Young-diagram inequalities for an SU(3) strip with four sites and one heptagon per cell

For each n ∈ ℤ, the sites aₙ, bₙ, cₙ and dₙ have three states (colours), P swaps two sites, and

H = Σₙ [P(aₙ, bₙ) + P(aₙ, dₙ) + P(cₙ, aₙ₊₁) + P(bₙ, bₙ₊₁) + P(dₙ, cₙ₊₁)].

Bound the ground-state energy per cell, e, in exact rationals.

Bounds are rounded outwards (lower ones down, upper ones up), but values after ≈ are rounded to the nearest. The gap and percentages come from the printed bounds.

Averaged over n, let x = ⟨P(aₙ, bₙ)⟩, y = ⟨P(aₙ, dₙ) + P(cₙ, aₙ₊₁)⟩/2, z = ⟨P(bₙ, bₙ₊₁)⟩ and u = ⟨P(dₙ, cₙ₊₁)⟩, so that e = x + 2y + z + u. A block here is two groups of sites, with one coupling inside each and one between them. The sum P(A) of all swaps in a group equals Σ(column − row) over the boxes of its Young diagram, which has at most three rows and is written by row lengths. The swaps across are P(A; B) = P(A ∪ B) − P(A) − P(B), and α⊗β → γ gives the diagrams of A, B and A ∪ B. A block's lowest level, averaged over its images under the lattice's symmetries, is a linear inequality on the means, and a linear program combines these.

Single bonds give x ≥ −1, y ≥ −1, z ≥ −1 and u ≥ −1, so e ≥ −1 − 2 − 1 − 1 = −5. Such blocks of three gain nothing in x, y, z and u alone.

Blocks of four sites:
- P(c₁, b₂, d₂; a₂) is least for [21]⊗[1] → [211], at −2 − 0 = −2, so x + 2y ≥ −2 (the last optimum had −3).
- P(b₁, a₂, b₃; b₂) is least for [21]⊗[1] → [211], at −2 − 0 = −2, so x + 2z ≥ −2 (was −3).
Then e = (1/2)(x + 2y) + (1/2)(x + 2z) + y + u ≥ −1 − 1 − 1 − 1 = −4. An optimal point is x = 0, y = −1, z = −1, u = −1. Such blocks of five or six gain nothing in x, y, z and u alone.

Bring in the uncoupled p = ⟨P(aₙ, cₙ₊₁) + P(dₙ, aₙ₊₂)⟩/2, which must cancel in the end:
- P(c₁, b₂, d₂, c₃; a₂) is least for [22]⊗[1] → [221], at −2 − 0 = −2, tied with [31]⊗[1] → [311], so x + 2y + p ≥ −2.
- 2P(d₁, a₃; c₂) − P(d₁, a₃) is least for [11]⊗[1] → [111], at 2(−3 + 1) − (−1) = −3, tied with [2]⊗[1] → [21], so 2y + 2u − p ≥ −3.
Then e = (1/2)(x + 2y + p) + (1/2)(x + 2z) + (1/2)(2y + 2u − p) ≥ −1 − 1 − 3/2 = −7/2 = −3.5. An optimal point is x = −1/3, y = −2/3, z = −5/6, u = −1, p = −1/3.

All two-group blocks of up to six among nine consecutive sites (ordered a₁, b₁, c₁, d₁, a₂, …), with 21 unknowns, stay at −7/2. The uncoupled p was picked with hindsight, by trying subsets of the means in this program's certificate.

From above, take products of antisymmetrized blocks. A swap is −1 inside one, and between blocks its mean is the chance of equal colours. Periods of 1, 2 and 3 cells were searched.
- Single sites, repeated every two cells: give colour 1 to a₁, c₁, b₂, colour 2 to b₁, d₁, a₂ and colour 3 to c₂, d₂. Then x = 0, y = 0, z = 0 and u = 0, so e ≤ 0.
- Pairs, repeated every three cells: antisymmetrize b₁b₂ in colours {1, 2}, d₁c₂ in colours {1, 2}, d₂c₃ in colours {1, 2}, a₃b₃ in colours {1, 3} and d₃c₄ in colours {1, 2}; give colour 3 to a₁, a₂. Then x = (2×0 − 1)/3 = −1/3, y = (4×0 + 2×1/4)/6 = 1/12, z = (−1 + 2×1/4)/3 = −1/6 and u = −1, so e ≤ −4/3 ≈ −1.3333.
- Up to three sites, repeated every three cells: antisymmetrize b₁b₂b₃ in a singlet, c₁a₂d₂ in a singlet, c₂a₃d₃ in a singlet and c₃a₄d₄ in a singlet. Then x = 1/3, y = −1, z = (−2×1 + 1/3)/3 = −5/9 and u = 1/3, so e ≤ −17/9 ≈ −1.8889.

Numerically, weighted clusters of 9 sites certify e ≥ −3.457 (0.4 s for the best cluster tried), and a matrix-product state of bond dimension 32 certifies e ≤ −2.588 (5 s). The gap between the rational bounds −7/2 and −17/9 is 1.61, about 38% of the best upper bound's depth below the infinite-temperature energy of 5/3.

The matrix-product state has x = −0.531, y = −0.439, z = −0.326, u = −0.853 and p = 0.049 (uncertified).